Local energies for Rydberg atoms with blockade on the complete bipartite graph of 2 + 3 sites

The bonds ⟨ij⟩ are 1–3, 1–4, 1–5, 2–3, 2–4, 2–5. Each atom is 0 or 1 (excited, at energy δ), and bonded atoms are never both excited. Each allowed flip has amplitude −g. Enclose the lowest eigenvalue E₀ for
  (a) g = 3; δ = −1
  (b) g = 1; δ = 1
  (c) g = 1; δ = −1

Bounds are rounded outwards (lower ones down, upper ones up). Percentages come from the rounded numbers as printed.

(a) No off-diagonal element is positive, so by Perron–Frobenius some ground state is nonnegative and has every symmetry. Up to the site permutations (3 4 5), (1 2) and (3 4), the amplitudes (with their weights) are ψ₁ on 00000 (1), ψ₂ on 10000 (2), ψ₃ on 00100 (3), ψ₄ on 11000 (1), ψ₅ on 00110 (3), ψ₆ on 00111 (1). The weight w counts the configurations that share an amplitude. H is symmetric for the squared norm Σ wψ², and ⟨H⟩ = Σ wψ(Hψ)/Σ wψ². On the amplitudes, H acts as
  (Hψ)₁ = −6ψ₂ − 9ψ₃
  (Hψ)₂ = −3ψ₁ − ψ₂ − 3ψ₄
  (Hψ)₃ = −3ψ₁ − ψ₃ − 6ψ₅
  (Hψ)₄ = −6ψ₂ − 2ψ₄
  (Hψ)₅ = −6ψ₃ − 2ψ₅ − 3ψ₆
  (Hψ)₆ = −9ψ₅ − 3ψ₆
The row sums are −15, −7, −10, −8, −11, −12, so E₀ ≥ −15 (Gershgorin).

For any positive ψ, the lowest level is a weighted average of the entry-by-entry ratios Hψ/ψ, as the overlap of ψ with that nonnegative ground state shows. So the least ratio is a lower bound (Barta), while ⟨H⟩ is an upper bound. ψ = (5, 2, 5, 2, 5, 6) gives Hψ = (−57, −23, −50, −16, −58, −63), with ratios −11.4, −11.5, −10, −8, −11.6, −10.5. The least gives E₀ ≥ −58/5 = −11.6, and ⟨H⟩ = (−285 − 92 − 750 − 32 − 870 − 378)/(25 + 8 + 75 + 4 + 75 + 36) = −2407/223 ≤ −10.7937.

ψ = (10, 4, 9, 3, 10, 12) gives Hψ = (−105, −43, −99, −30, −110, −126), with ratios −10.5, −10.75, −11, −10, −11, −10.5. The least gives E₀ ≥ −11, and ⟨H⟩ = (−1050 − 344 − 2673 − 90 − 3300 − 1512)/(100 + 32 + 243 + 9 + 300 + 144) = −8969/828 ≤ −10.8321.

ψ = (57, 22, 54, 15, 60, 69) gives Hψ = (−618, −238, −585, −162, −651, −747), with ratios of about −10.84, −10.82, −10.83, −10.8, −10.85, −10.83. The least gives E₀ ≥ −10.85, and ⟨H⟩ = (−35226 − 10472 − 94770 − 2430 − 117180 − 51543)/(3249 + 968 + 8748 + 225 + 10800 + 4761) ≤ −10.8386.

Hence −10.85 ≤ E₀ ≤ −10.8386, a gap of 0.15% of the trial energy's depth below the best unsymmetrized configuration (at −3). Numerically (uncertified) E₀ ≈ −10.83863, so the lower bound has over 99% of the slack.

(b) Now
  (Hψ)₁ = −2ψ₂ − 3ψ₃
  (Hψ)₂ = −ψ₁ + ψ₂ − ψ₄
  (Hψ)₃ = −ψ₁ + ψ₃ − 2ψ₅
  (Hψ)₄ = −2ψ₂ + 2ψ₄
  (Hψ)₅ = −2ψ₃ + 2ψ₅ − ψ₆
  (Hψ)₆ = −3ψ₅ + 3ψ₆
The row sums are −5, −1, −2, 0, −1, 0, so E₀ ≥ −5.

ψ = (6, 2, 3, 1, 2, 2) gives Hψ = (−13, −5, −7, −2, −4, 0), with ratios of about −2.17, −2.5, −2.33, −2, −2, 0. The least gives E₀ ≥ −5/2 = −2.5, and ⟨H⟩ = (−78 − 20 − 63 − 2 − 24)/(36 + 8 + 27 + 1 + 12 + 4) = −17/8 = −2.125.

ψ = (16, 6, 8, 3, 5, 3) gives Hψ = (−36, −13, −18, −6, −9, −6), with ratios of about −2.25, −2.17, −2.25, −2, −1.8, −2. The least gives E₀ ≥ −9/4 = −2.25, and ⟨H⟩ = (−576 − 156 − 432 − 18 − 135 − 18)/(256 + 72 + 192 + 9 + 75 + 9) = −1335/613 ≤ −2.1778.

ψ = (89, 33, 43, 16, 24, 14) gives Hψ = (−195, −72, −94, −34, −52, −30), with ratios of about −2.19, −2.18, −2.19, −2.125, −2.17, −2.14. The least gives E₀ ≥ −195/89 ≥ −2.1911, and ⟨H⟩ = (−17355 − 4752 − 12126 − 544 − 3744 − 420)/(7921 + 2178 + 5547 + 256 + 1728 + 196) ≤ −2.1845.

Hence −2.1911 ≤ E₀ ≤ −2.1845, a gap of 0.30% of the trial energy's depth below the best unsymmetrized configuration (at 0). Numerically E₀ ≈ −2.18454, so the lower bound has over 99% of the slack.

(c) Now
  (Hψ)₁ = −2ψ₂ − 3ψ₃
  (Hψ)₂ = −ψ₁ − ψ₂ − ψ₄
  (Hψ)₃ = −ψ₁ − ψ₃ − 2ψ₅
  (Hψ)₄ = −2ψ₂ − 2ψ₄
  (Hψ)₅ = −2ψ₃ − 2ψ₅ − ψ₆
  (Hψ)₆ = −3ψ₅ − 3ψ₆
The row sums are −5, −3, −4, −4, −5, −6, so E₀ ≥ −6.

ψ = (2, 1, 2, 1, 3, 5) gives Hψ = (−8, −4, −10, −4, −15, −24), with ratios −4, −4, −5, −4, −5, −4.8. The least gives E₀ ≥ −5, and ⟨H⟩ = (−16 − 8 − 60 − 4 − 135 − 120)/(4 + 2 + 12 + 1 + 27 + 25) = −343/71 ≤ −4.8309.

ψ = (7, 3, 8, 3, 12, 19) gives Hψ = (−30, −13, −39, −12, −59, −93), with ratios of about −4.29, −4.33, −4.875, −4, −4.92, −4.89. The least gives E₀ ≥ −59/12 ≥ −4.9167, and ⟨H⟩ = (−210 − 78 − 936 − 36 − 2124 − 1767)/(49 + 18 + 192 + 9 + 432 + 361) = −5151/1061 ≤ −4.8548.

ψ = (25, 8, 35, 6, 55, 88) gives Hψ = (−121, −39, −170, −28, −268, −429), with ratios of about −4.84, −4.875, −4.86, −4.67, −4.87, −4.875. The least gives E₀ ≥ −39/8 = −4.875, and ⟨H⟩ = (−3025 − 624 − 17850 − 168 − 44220 − 37752)/(625 + 128 + 3675 + 36 + 9075 + 7744) ≤ −4.8695.

Hence −4.875 ≤ E₀ ≤ −4.8695, a gap of 0.29% of the trial energy's depth below the best unsymmetrized configuration (at −3). Numerically E₀ ≈ −4.86963, so the lower bound has 98% of the slack.